Spectral gap of a quantum graph with ten vertices and twelve wires

The wires are AB, AE, AF, BC, BH, CD, CI, DE, DF, EG, FG, GJ of length 1. The Hamiltonian is −d²/dx², with ψ continuous and outgoing slopes that add up to zero at each vertex, so λ₁ = 0. Bound the gap λ₂. Which wire's length matters most?

Bounds are rounded outwards (lower ones down, upper ones up). Percentages and ratios come from the printed bounds.

Cutting BH, CI or GJ disconnects the graph, so rearrangement compares it only with an interval of the same length 12 (Nicaise): λ₂ ≥ π²/144 ≥ 0.0685.

From above, take ψ linear on each wire, with A = 0, B = −8, C = −8, D = 0, E = 4, F = 4, G = 9, H = −10, I = −10, J = 12.

wire | ℓ | ∫ψ′² | ∫ψ | ∫ψ²
AB | 1 | 64 | −4 | 64/3
AE | 1 | 16 | 2 | 16/3
AF | 1 | 16 | 2 | 16/3
BC | 1 | 0 | −8 | 64
BH | 1 | 4 | −9 | 244/3
CD | 1 | 64 | −4 | 64/3
CI | 1 | 4 | −9 | 244/3
DE | 1 | 16 | 2 | 16/3
DF | 1 | 16 | 2 | 16/3
EG | 1 | 25 | 13/2 | 133/3
FG | 1 | 25 | 13/2 | 133/3
GJ | 1 | 9 | 21/2 | 111
all | 12 | 259 | −5/2 | 1471/3

With its mean removed, λ₂ ≤ 259/(1471/3 − (−5/2)²/12) = 4144/7837 ≤ 0.5288.

On all such functions, ∫ψ′² − 0.51∫ψ² has the diagonal (2.49, 2.49, 2.49, 2.49, 2.49, 2.49, 2.49, 0.83, 0.83, 0.83) and the off-diagonals −1.085 for ℓ = 1. Of its pivots 2.49, 2.02, 1.91, 1.87, 1.06, −0.842, 9.03, 0.473, 0.472, 0.058, one is negative, so these functions' gap exceeds 0.51. The rest of a general ψ vanishes at the vertices, adds its energy without a cross term, and costs at least π². By Cauchy–Schwarz, 1/λ₂ ≤ 1/0.51 + 1/π², so λ₂ ≥ 0.4849. Dividing the wires into equal elements, the same two arguments give:

length | nodes | lower | upper | width/upper | time
1 | 10 | 0.500 | 0.528 | 5.3% | 1 ms
1/2 | 22 | 0.5048 | 0.5114 | 1.3% | 2 ms
1/4 | 46 | 0.5057 | 0.5074 | 0.34% | 4 ms
1/8 | 94 | 0.50594 | 0.50636 | 0.083% | 7 ms

On a wire of length ℓ, a solution of energy k² is fixed by its end values, which allows an exact count. The number of levels below k² is Σ⌊kℓ/π⌋ plus the number of negative Gaussian pivots of the vertex matrix with diagonal Σ cot kℓ and off-diagonals −1/sin kℓ.

Here every kℓ is below π, so only the pivots count.

k | pivots, A to J | count
0.71135 | 3.48, 2.81, 2.64, 2.59, 1.42, −1.57, 10.8, 0.629, 0.629, 3.6×10⁻⁶ | 1
0.71136 | 3.48, 2.81, 2.64, 2.59, 1.42, −1.57, 10.8, 0.629, 0.629, −7.2×10⁻⁵ | 2

The count alone gives 0.506018 ≤ λ₂ ≤ 0.506034, and its lower bound is 7.4 times the first one.

Shortening a wire cannot lower λ₂. Here each in turn loses a length of 1/2.

wire | trial ψ at its vertices | new λ₂ ≥ | new λ₂ ≤ | change of midpoint
AB | 0, −8 | 0.58960 | 0.58961 | +17%
CD | −8, 0 | 0.58960 | 0.58961 | +17%
EG | 4, 9 | 0.55620 | 0.55621 | +9.9%
FG | 4, 9 | 0.55620 | 0.55621 | +9.9%
AE | 0, 4 | 0.52660 | 0.52661 | +4.1%
AF | 0, 4 | 0.52660 | 0.52661 | +4.1%
DE | 0, 4 | 0.52660 | 0.52661 | +4.1%
DF | 0, 4 | 0.52660 | 0.52661 | +4.1%
GJ | 9, 12 | 0.56535 | 0.56537 | +12%
BH | −8, −10 | 0.54572 | 0.54573 | +7.8%
CI | −8, −10 | 0.54572 | 0.54573 | +7.8%
BC | −8, −8 | 0.53966 | 0.53967 | +6.6%

Among these, the largest rise is 17%, for AB or CD.